Effective mass along ∇y from the ground state's density, in a centred rectangular lattice with plane group c2mm

In the infinite continuum, H = −∇² + (∇²√ρ)/√ρ has ground state √ρ, where

ρ = 1 − C₁ + 0.7 C₂
C₁ = cos x cos y
C₂ = cos 2y

The coordinates are the phases of the reciprocal basis vectors, in which ∇² = ∂x² + 2∂y². For small k along ∇y the lowest band is φ|k|². Bound φ = m/m*, which is also a mean-field condensate's superfluid fraction at this density.

Bounds are rounded outwards (lower ones down, upper ones up). Percentages come from the printed numbers.

For periodic u, the state √ρ exp(iκ(y + u)) has energy κ²J, where J = ⟨ρ|∇(y + u)|²⟩ is a mean over the cell. The best u is exact to order κ², so φ = min J/2. Subdivision and a term-by-term estimate prove 0.12 ≤ ρ ≤ 2.7, so φ ≥ 0.12. By Cauchy–Schwarz, any conserved current also gives a lower bound. A uniform one gives φ ≥ 1/⟨1/ρ⟩ ≥ 0.54, and straight streamlines (Leggett) the mean of each line's harmonic mean, φ ≥ 0.56. At fixed y, ρ averages to 1 + 0.7 cos 2y, so the best u(y) gives the harmonic mean of that, φ ≤ 0.72.

Any u has a residual r = ∇·ρ∇(y + u), and correcting it would lower J by exactly ⟨r (−∇·ρ∇)⁻¹ r⟩. Replacing ρ there by its extremes puts the minimum between J − R/0.12 and J − R/2.7, where R = ⟨r (−∇²)⁻¹ r⟩. These five waves are needed, with −∇²f = tf:

wave | t | mean square
f₁ = cos x sin y | 3 | 1/4
f₂ = sin 2y | 8 | 1/2
f₃ = cos 2x sin 2y | 12 | 1/4
f₄ = cos x sin 3y | 19 | 1/4
f₅ = sin 4y | 32 | 1/2

∇y·∇C₁ = −2 f₁ and ∇y·∇C₂ = −4 f₂. So u = 0 has r = 2 f₁ − 2.8 f₂ and R = 2²×(1/4)/3 + 2.8²×(1/2)/8 ≈ 0.82333, giving −2.44 ≤ φ ≤ 0.85, which gains nothing from below. Next vary u in f₁ and f₂.

−∇·(C₁∇f₁) = f₂ + (3/2) f₃
−∇·(C₂∇f₁) = (1/2) f₁ + (7/2) f₄
−∇·(C₁∇f₂) = 2 f₁ + 6 f₄
−∇·(C₂∇f₂) = 8 f₅

With coefficients c₁ and c₂, J = 2 − c₁ + 2.8 c₂ + 0.8375 c₁² − c₁c₂ + 4 c₂². Near its minimum, u = 0.42 f₁ − 0.3 f₂ has J ≈ 1.374 and
r = −0.007 f₁ + 0.02 f₂ + 0.63 f₃ − 2.829 f₄ + 1.68 f₅.
Then R ≈ 0.157704 (its largest parts being 66.77% from f₄, 27.96% from f₅ and 5.243% from f₃), so 0.02 ≤ φ ≤ 0.66. The best u has the symmetry of ∇y·∇ρ, and all such waves up to a cutoff give:

symmetrized waves in u | J/2 ≤ | φ ≥ | φ ≤ | width/(1 − φ) | time
2 with t ≤ 8 | 0.69 | 0.03 | 0.66 | 153% | 1 ms
5 with t ≤ 19 | 0.63 | 0.45 | 0.62 | 41% | 5 ms
11 with t ≤ 43 | 0.62 | 0.50 | 0.61 | 27% | 0.8 ms
25 with t ≤ 96 | 0.593 | 0.573 | 0.592 | 4.6% | 0.8 ms
56 with t ≤ 204 | 0.5879 | 0.5864 | 0.5878 | 0.34% | 1 ms
125 with t ≤ 456 | 0.587589 | 0.587538 | 0.587587 | 0.012% | 8 ms
276 with t ≤ 996 | 0.58757631 | 0.58757580 | 0.58757629 | 0.00012% | 16 ms

So 1.7019066 ≤ m*/m ≤ 1.7019081. Second order in ρ − 1 gives 1 − 0.82333/2, which is provably too high, by about 0.18% of 1 − φ. Along ∇x, φ lies in [0.877, 0.878], so that direction is lighter.

Changing the modulation gives:

ρ | second order | certified φ
1 − 0.5 C₁ + 0.35 C₂ | 0.897 | [0.905, 0.906]
1 + 0.5 C₁ − 0.35 C₂ | 0.897 | [0.855, 0.856]
1 + 0.7 C₂ | 0.755 | [0.714, 0.715]